Lowest level of a quantum-well structure with 500 meV barriers

In this cross-section the outer rectangles reach to infinity. The inner columns are 8 and 6 nm wide, and the inner rows, from the top, 5 and 4 nm high.

  1    2    3    4
  5   [6]  [7]   8
  9  [10] [11] [12]
 13  [14]  15   16

Brackets mark the well material, with V = 0 and effective mass m = 0.04. Elsewhere V = 500 meV and m = 0.08. Bound the lowest level E of −∇·c∇ + V in the plane, where c = (38.1/m) meV·nm², and its binding energy below the continuum of the quantum wells. Where is the coarse lower bound's slack?

Bounds, including those on the binding energy, are rounded outwards (lower ones down, upper ones up). Gaps and binding energies come from the printed bounds.

In meV and nm, c = 952.5 in the well and 476.3 outside. Motion along any one column or row costs at least that line's one-dimensional lowest level ε.

line | well widths | ε ≥
column 1, 5, 9, 13 | no well | 500
column 2, 6, 10, 14 | unbounded | 0
column 3, 7, 11, 15 | 9 nm | 57
column 4, 8, 12, 16 | 4 nm | 156
row 1, 2, 3, 4 | no well | 500
row 5, 6, 7, 8 | 14 nm | 29.4
row 9, 10, 11, 12 | unbounded | 0
row 13, 14, 15, 16 | 8 nm | 67.1

The outermost lines put the continuum's edge between 67.194 and 67.195. With ε as the potential along the other axis, and the smaller c throughout, the adiabatic bound is E ≥ 31.7 by columns and 38.3 by rows. Hard walls around an 8 nm strip give E ≤ 952.5×π²/64 ≤ 146.9, too high to show binding.

Hersch's method gives each shared border its own number p, and adds p∫ψ² over that border to the energy on one side and −p∫ψ² on the other, which changes nothing in total. Each rectangle then separates into intervals with these Robin coefficients at their ends (c∂ψ/∂n + pψ = 0), and E is at least the lowest rectangle's level. The table gives each interval's two coefficients and its ground state, with rounded constants and coordinates measured within the rectangle, and adds up the exact levels, each rounded down.

rectangle | x ends: ground state | y ends: ground state | level ≥
1 | (open, −315): exp(0.661x) | (−330, open): exp(−0.693y) | 500 − 208.4 − 228.7 = 62.9
2 | (315, 15): sin(0.184x + 0.27) | (−465, open): exp(−0.976y) | 500 + 16.0 − 454.1 = 61.9
3 | (−15, 405): sin(0.197(6−x) + 0.23) | (−465, open): exp(−0.976y) | 500 + 18.5 − 454.1 = 64.4
4 | (−405, open): exp(−0.850x) | (−205, open): exp(−0.430y) | 500 − 344.5 − 88.3 = 67.2
5 | (open, −465): exp(0.976x) | (−35, 330): sin(0.187(5−y) + 0.26) | 500 − 454.1 + 16.5 = 62.4
6 | (465, 35): sin(0.178x + 0.35) | (−55, 465): sin(0.181(5−y) + 0.36) | 30.2 + 31.3 = 61.5
7 | (−35, 390): sin(0.162(6−x) + 0.38) | (−35, 465): sin(0.200(5−y) + 0.39) | 24.9 + 38.1 = 63.0
8 | (−390, open): exp(−0.819x) | (−235, 205): cosh(0.494(5−y) + 1.3) | 500 − 319.4 − 116.2 = 64.4
9 | (open, −460): exp(0.966x) | (15, 35): cos(0.158y − 0.20) | 500 − 444.4 + 11.8 = 67.4
10 | (460, 75): sin(0.196x + 0.39) | (50, 55): cos(0.163y − 0.31) | 36.5 + 25.3 = 61.8
11 | (−75, 260): sin(0.0883(6−x) + 0.31) | (235, 35): cos(0.239y − 0.80) | 7.4 + 54.2 = 61.6
12 | (−260, open): exp(−0.273x) | (455, 235): cos(0.373y − 0.91) | −71.0 + 132.5 = 61.5
13 | (open, −455): exp(0.955x) | (open, −15): exp(0.0315y) | 500 − 434.7 − 0.5 = 64.8
14 | (455, 390): sin(0.260x + 0.50) | (open, −50): exp(0.0525y) | 64.2 − 2.7 = 61.5
15 | (−390, 0): cosh(0.819(6−x)) | (open, −235): exp(0.493y) | 500 − 319.5 − 116.0 = 64.5
16 | (0, open): 1 | (open, −455): exp(0.955y) | 500 − 434.7 = 65.3

Hence E ≥ 61.5, set by rectangles 6, 12 and 14. Subdividing tightens this. Each row below uses the optimal p on its grid for the lower bound, and Rayleigh–Ritz with piecewise biquadratic functions for the upper one. Those end in exponential tails.

parts per inner side | per open side | numbers p | lower | upper | gap/binding | time
1 | 1 | 24 | 61.90 | 69.70 | 303% | 9 ms
2 | 2 | 112 | 64.05 | 65.19 | 44% | 20 ms
4 | 4 | 480 | 64.44 | 64.68 | 9.3% | 60 ms
8 | 8 | 1984 | 64.571 | 64.624 | 2.1% | 0.4 s
16 | 17 | 8580 | 64.605 | 64.619 | 0.54% | 4.5 s

It binds by 2.575 to 2.590 meV (the table divides by the first), where the adiabatic bound allows 28.9 and the certificate 5.7.

With undivided rectangles, the best p makes all 16 levels equal, and their Lagrange multipliers act as probabilities. On the best trial state the 16 inequalities have a total slack of 64.619 − 61.90 ≈ 2.7. The shares, uncertified, are:

rectangle | multiplier | trial probability | slack
14 | 45.2% | 46.6% | 10.9%
10 | 19.7% | 20.7% | 11.1%
6 | 13.0% | 13.9% | 1.9%
11 | 9.5% | 7.3% | 10.7%
7 | 8.2% | 7.2% | 1.3%
15 | 1.4% | 1.6% | 59.2%
13 | 0.9% | 1.0% | 0.1%
12 | 0.9% | 0.5% | 0.9%
8 | 0.2% | 0.2% | 3.2%
the other seven together | 1.0% | 1.0% | 0.7%